Quantum free energy of two quartic oscillators with a biquadratic coupling at T = 1

With ħ and Boltzmann's constant 1, H = (p_x² + p_y²)/2 + V on the whole plane, and V = (1/2)x² + 2y² + (1/2)x⁴ + (1/2)y⁴ + 2x²y². Bound F = −T ln Z, where Z = tr e^(−H/T).

Bounds are rounded outwards (lower ones down, upper ones up), and the gaps between them come from the printed numbers, unless stated otherwise.

Take a Gaussian state centred at 0 with covariances [1/3, 0; 0, 2/9] in position and [5/4, 0; 0, 3/2] in momentum. By Wick, ⟨x⁴⟩ = 1/3, ⟨x²y²⟩ = 2/27, ⟨y⁴⟩ = 4/27, ⟨x²⟩ = 1/3 and ⟨y²⟩ = 2/9, so ⟨H⟩ = 11/8 + 1/6 + 4/27 + 2/27 + 1/6 + 4/9 = 19/8. The covariances' product has eigenvalues (n + ½)² = 1/3, 5/12, and those Bose occupations give the entropy S = Σ[(n + 1)ln(n + 1) − n ln n] ≈ 0.7143. Any state has ⟨H⟩ − TS ≥ F (Gibbs–Bogoliubov), so F ≤ 1.6607.

Oscillator states |n,m⟩ of frequencies 2 and 5/2 have ⟨H⟩ = (3/16)n² + (2/5)nm + (3/25)m² + (131/80)n + (237/100)m + 1523/800, whose lowest values are 1.904, 3.729, 4.394, 5.929, 6.619, 7.124. By Peierls's inequality their Boltzmann factors sum to at most Z, so all those with n, m ≤ 17 together give F ≤ 1.6576.

From below, V = (7/6)x² + (7/3)y² − 5/18 + P with P = (1/2)(x² − 2/3)² + (1/2)(y² − 1/3)² + 2(xy)² ≥ 0. Dropping P lowers every level, and leaves a harmonic well with floor −5/18 and ω² = 7/3, 14/3. The floor plus Σ T ln(2 sinh(ω/2T)), about −0.2778 + 0.5190 + 0.9576, gives F ≥ 1.1988.

Golden–Thompson, tr e^(A+B) ≤ tr e^A e^B, puts F above its classical value: Z ≤ (T/2π) ∫e^(−V/T). The first factor is 0.15915, and interval arithmetic puts the integral at most 1.8368, so F ≥ 1.2298.

Jensen's inequality for paths about their centroid (Feynman–Hibbs) smears V with variance 1/(12T) = 1/12 into (1/2)x⁴ + 2x²y² + (1/2)y⁴ + (11/12)x² + (29/12)y² + 35/144. The same formula then bounds Z from below, with an integral of at least 1.19259, so F ≤ 1.6618.

Another split, picked for its gap in a larger basis, is V = (7/2)x² + 5y² − 9 + P with P = (1/2)(x² − 3)² + (1/2)(y² − 3)² + 2(xy)². Now keep P, and let Π project on the harmonic well's states of few quanta. The levels of ΠHΠ bound F from above. Replacing P by the smaller PΠ(ΠPΠ)⁻¹ΠP (Bazley–Fox) bounds it from below, and changes only finitely many harmonic levels, so the rest sum exactly. Gaps are relative to the estimated mean energy above V's minimum, Δ ≈ 2.43.
quanta | states | F ≥ | F ≤ | gap/Δ | time
1 | 3 | −1.642 | 1.798 | 142% | 0.01 s
2 | 6 | 0.493 | 1.674 | 49% | 0.01 s
4 | 15 | 1.624 | 1.641 | 0.70% | 0.01 s
6 | 28 | 1.63811 | 1.63875 | 0.026% | 0.02 s
8 | 45 | 1.638455 | 1.638488 | 0.0014% | 0.02 s
12 | 91 | 1.6384694 | 1.6384699 | 2.1×10⁻⁵% | 0.04 s
With 15 states the first levels lie in [1.8915, 1.8923], [3.69, 3.71], [4.365, 4.376], [5.77, 5.81], [6.46, 6.51], [6.76, 7.07]. With the first split, 45 states would leave an unrounded gap of 0.026% of Δ. That split's harmonic bound beats the first row's lower bound.

These are the bounds on F over a range of temperatures, with each simple method's parameters chosen anew.
T | harmonic: F ≥ | classical: F ≥ | 91 states | Gaussian: F ≤ | Peierls: F ≤ | Hibbs: F ≤
2 | −0.499 | 0.069 | [0.331, 0.332] | 0.401 | 0.382 | 0.337
1 | 1.198 | 1.229 | [1.638, 1.639] | 1.661 | 1.658 | 1.662
1/2 | 1.573 | 1.228 | [1.874, 1.875] | 1.888 | 1.888 | 1.997
1/4 | 1.618 | 0.929 | [1.891, 1.892] | 1.901 | 1.902 | 2.525